Anticommutation bounds for the Kitaev–Ising model on a 12-site fragment of the body-centred cubic lattice

With Pauli matrices X, Y, Z on 12 sites, H is the sum of
−ZᵢZⱼ − 3XᵢXⱼ on i–j = 3–4, 5–7, 6–8, 9–10
−ZᵢZⱼ − 3YᵢYⱼ on i–j = 1–5, 2–4, 3–6, 7–10, 8–12, 9–11
−4ZᵢZⱼ on i–j = 1–4, 2–6, 3–5, 7–11, 8–10, 9–12
Bound its lowest eigenvalue E₀.

Bounds, including those on the stars' eigenvalues, are rounded outwards (lower ones down, upper ones up). Percentages come from the printed bounds.

The 26 terms alone give E₀ ≥ −10×1 − 10×3 − 6×4 = −64. If strings P anticommute in pairs, (Σ cP)² = Σ c². Split H into such groups, and add up their minima:
  −3X₃X₄ − 3Y₃Y₆ − 4Z₃Z₅ ≥ −√34
  −3X₅X₇ − 3Y₇Y₁₀ − 4Z₇Z₁₁ ≥ −√34
  −3X₆X₈ − 3Y₈Y₁₂ − 4Z₈Z₁₀ ≥ −√34
  −3X₉X₁₀ − 3Y₉Y₁₁ − 4Z₉Z₁₂ ≥ −√34
  −3Y₁Y₅ − 4Z₁Z₄ ≥ −5
  −3Y₂Y₄ − 4Z₂Z₆ ≥ −5
  the 10 terms left, one by one, ≥ −10
So E₀ ≥ −10×1 − 4×√34 − 2×5 ≥ −43.324.

Halving some terms between two groups does better:
  −3X₃X₄ − 3Y₂Y₄ − 4Z₁Z₄ ≥ −√34
  −1.5X₅X₇ − 3Y₁Y₅ − 4Z₃Z₅ ≥ −√27.25
  −1.5X₅X₇ − 3Y₇Y₁₀ − 4Z₇Z₁₁ ≥ −√27.25
  −1.5X₆X₈ − 3Y₃Y₆ − 4Z₂Z₆ ≥ −√27.25
  −1.5X₆X₈ − 3Y₈Y₁₂ − 4Z₈Z₁₀ ≥ −√27.25
  −3X₉X₁₀ − 3Y₉Y₁₁ − 4Z₉Z₁₂ ≥ −√34
  the 10 terms left, one by one, ≥ −10
So E₀ ≥ −10×1 − 2×√34 − 4×√27.25 ≥ −42.543.

Or split H into stars, each with half of each of one site's bonds. Their lowest eigenvalues are at least −3.001 for {1,2,11,12} and −3.779 for {3…10}, so E₀ ≥ −42.236.

From above, take a stabilizer state with Z₃Z₄ = Z₅Z₇ = Z₆Z₈ = Z₉Z₁₀ = Z₁Z₅ = Z₂Z₄ = Z₃Z₆ = Z₇Z₁₀ = Z₈Z₁₂ = Z₉Z₁₁ = Z₁Z₄ = +1. Then Z₂Z₆ = Z₃Z₄·Z₂Z₄·Z₃Z₆ = +1, Z₃Z₅ = Z₃Z₄·Z₁Z₅·Z₁Z₄ = +1, Z₇Z₁₁ = Z₉Z₁₀·Z₇Z₁₀·Z₉Z₁₁ = +1, Z₈Z₁₀ = Z₃Z₄·Z₅Z₇·Z₆Z₈·Z₁Z₅·Z₃Z₆·Z₇Z₁₀·Z₁Z₄ = +1 and Z₉Z₁₂ = Z₃Z₄·Z₅Z₇·Z₆Z₈·Z₉Z₁₀·Z₁Z₅·Z₃Z₆·Z₇Z₁₀·Z₈Z₁₂·Z₁Z₄ = +1. The other 10 terms average 0, as each anticommutes with one of these (X₃X₄ with Z₂Z₄, X₅X₇ with Z₁Z₅, X₆X₈ with Z₃Z₆, X₉X₁₀ with Z₇Z₁₀, Y₁Y₅ with Z₅Z₇, Y₂Y₄ with Z₃Z₄, Y₃Y₆ with Z₃Z₄, Y₇Y₁₀ with Z₅Z₇, …). So E₀ ≤ −6×4 − 10×1 = −34.

A Lanczos vector on 4096 states certifies E₀ ≤ −38.97261. Relative to that upper bound, the groups are 9.2% off, the stars 8.4% and the stabilizer state 13%. A moment bound minimizes ⟨H⟩ requiring only ⟨O†O⟩ ≥ 0, for O in the span of 1 and:
  the 36 single Paulis (66 moments after symmetry): no gain over −64
  the 26 terms, knowing only which anticommute (Lovász): E₀ ≥ −41.351, 6.1% off
  the terms, with their true products (154 moments): E₀ ≥ −41.276, 5.9% off
  + all strings on a site or bond (612 moments, 0.3 s): E₀ ≥ −39.844, 2.2% off
  + products of touching terms (1229 moments, 1 s): E₀ ≥ −39.085, 0.29% off
  + products of any two terms (4683 moments, 69 s): E₀ ≥ −38.9769, 0.011% off

Uncertified means of each type of term:
term | Lovász | last relaxation | a ground state
ZZ on 3–4, 5–7, 6–8, … | 0.851 | 0.825 | 0.825
XX | 0.332 | 0.302 | 0.301
ZZ on 1–5, 2–4, 3–6, … | 0.938 | 0.915 | 0.916
YY | 0.516 | 0.384 | 0.384
ZZ on 1–4, 2–6, 3–5, … | 0.794 | 0.818 | 0.819